Relaxation of a shock in a biased exclusion process with up to 2 particles a site

A particle hops from a site with a to a neighbour with b at rate u(a)v(b) times 9/10 to the right and 1/10 to the left, where u(1…2) = 1, 3 and v(0…1) = 3, 1. Detailed balance makes minus the generator similar to a symmetric H = Σhᵢ on the infinite chain. Bound Δ, the infimum of its positive spectrum over finite changes to the empty chain, the full chain and the kink that is empty on the left and full on the right.

All bounds are rounded outwards (lower ones down, upper ones up). The percentage width comes from the printed bounds, as does the percentage after “at least”, which is rounded down.

By occupations, minus the generator has these nonzero blocks on one bond:
01 10 (and 1 more with this spectrum): [[3,−3], [−27,27]]/10, eigenvalues 0, 3
02 11 20: [[9,−9,0], [−9,10,−1], [0,−81,81]]/10, characteristic polynomial x(100x² − 1000x + 1467), eigenvalues 0, (50 − √1033)/10, (50 + √1033)/10
The largest eigenvalue of any block is at most 83/10. The slowest blocks on two bonds are
001 010 100 (and 1 more with this spectrum): [[3,−3,0], [−27,30,−3], [0,−27,27]]/10, eigenvalues 0, 21/10, 39/10
002 011 020 101 110 200 (and 1 more with this spectrum): [[9,−9,0,0,0,0], [−9,13,−1,−3,0,0], [0,−81,90,0,−9,0], [0,−27,0,30,−3,0], [0,0,−9,−27,37,−1], [0,0,0,0,−81,81]]/10, eigenvalues 0, 1.55, 2.76, 4.16, 8.25, …
012 021 102 111 120 201 210: [[6,−3,−3,0,0,0,0], [−27,36,0,−9,0,0,0], [−27,0,36,−9,0,0,0], [0,−9,−9,20,−1,−1,0], [0,0,0,−81,84,0,−3], [0,0,0,−81,0,84,−3], [0,0,0,0,−27,−27,54]]/10, eigenvalues 0, 1.38, 18/5, 4.51, 5.03, …

Upper bounds. A lone particle or hole has the band w(1 − (3/5)cos k), with w = 3, so Δ ≤ 6/5. A kink's sector has exactly one zero mode, so by min–max the second level of any truncation is at least Δ. The configurations …00122…, …001022…, …002122…, …0010022…, …0011122…, …0022122… give [[6,−3,−3,0,0,0], [−27,39,0,−3,−9,0], [−27,0,39,0,−9,−3], [0,−27,0,39,0,0], [0,−9,−9,0,26,0], [0,0,−27,0,0,39]]/10, whose lowest level is about 0.0587 and whose second is at most 1.99. A droplet, a few particles in the empty chain or holes in the full one, has no zero mode, so its first level counts. It is taken up to translation, at k = 0. Keeping more and more configurations, and leaving out sectors that repeat a last bound:
sector of | configurations kept | Δ ≤ | seconds, including any abandoned larger truncations
…0022… | 5, 19, 147 | 1.69, 1.33, 1.082 | 0.7
…00122… | 6, 22, 164 | 1.99, 1.16, 1.0001 | 0.6
…00200… | 3, 5, 9, 15, 31 | 2.56, 2.28, 2.22, 2.22, 2.22 | 0.04
…002100… | 8, 19, 53, 134, 526 | 3.32, 3.05, 3.02, 3.01, 3.01 | 1

Lower bounds. Let εₘ be the least nonzero level of m consecutive terms with open ends. Terms more than 1 apart commute, so their products are ≥ 0, and ‖h‖ ≤ 8.3. Squaring the block and adding its translates, as Knabe did, then gives Δ ≥ (mεₘ − 8.3)/(m − 1), which no length below makes positive. Gosset and Mozgunov's weights j(m + 1 − j) on the terms give (28/27)(ε₆ − 249/280) at m = 6. More flexibly, a semidefinite program makes Σᵢⱼhᵢhⱼ/(m − |i − j|) − γΣhᵢ/m + Y⊗1 − 1⊗Y ≥ 0 on the block, where Y acts on the excited states of m − 1 terms, within each class of strings that they connect. Over all translates Y cancels and only distant products are missing, so H² ≥ γH and Δ ≥ γ.
m | largest matrix | εₘ ≥ | particles in it | Gosset–Mozgunov | unknowns in Y | γ | seconds
2 | 7 | 1.378 | 3 | none | 5 | 0.898 | 0.02
3 | 19 | 1.216 | 3 | none | 57 | 0.983 | 0.05
4 | 51 | 1.093 | 5 | none | 513 | 0.9906 | 0.2
5 | 141 | 1.057 | 5 | none | 4355 | 0.9937 | 17
6 | 393 | 1.026 | 7 | 0.141 | – | not run | 0.3

What mattered at m = 4. Each version of that inequality is limited by a worst block state (uncertified), whose products at distance 0, 1, … add up to about the best γ, in units of its energy. With Y = 0 it has 9, 41, 41, 9% of its energy on successive terms, whereas Y forces equal shares.
version | % of its energy in the leading parts of h, by particles n on the bond | products by distance | γ
Y = 0 | n = 2: 46, n = 1: 27, n = 3: 27 | 2.487, −1.845, 0.002, ≈0 | 0.643
no products beyond distance 1 | n = 2: 40, n = 1: 30, n = 3: 30 | 2.546, −1.560 | 0.986
full | n = 2: 40, n = 1: 30, n = 3: 30 | 2.542, −1.552, 0.001, 0.0004 | 0.9906

So 0.9937 ≤ Δ ≤ 1.0001, a width of 0.64% of the upper bound. The sector of …00122… therefore has a level at least 16% below the lone particle's and hole's bands.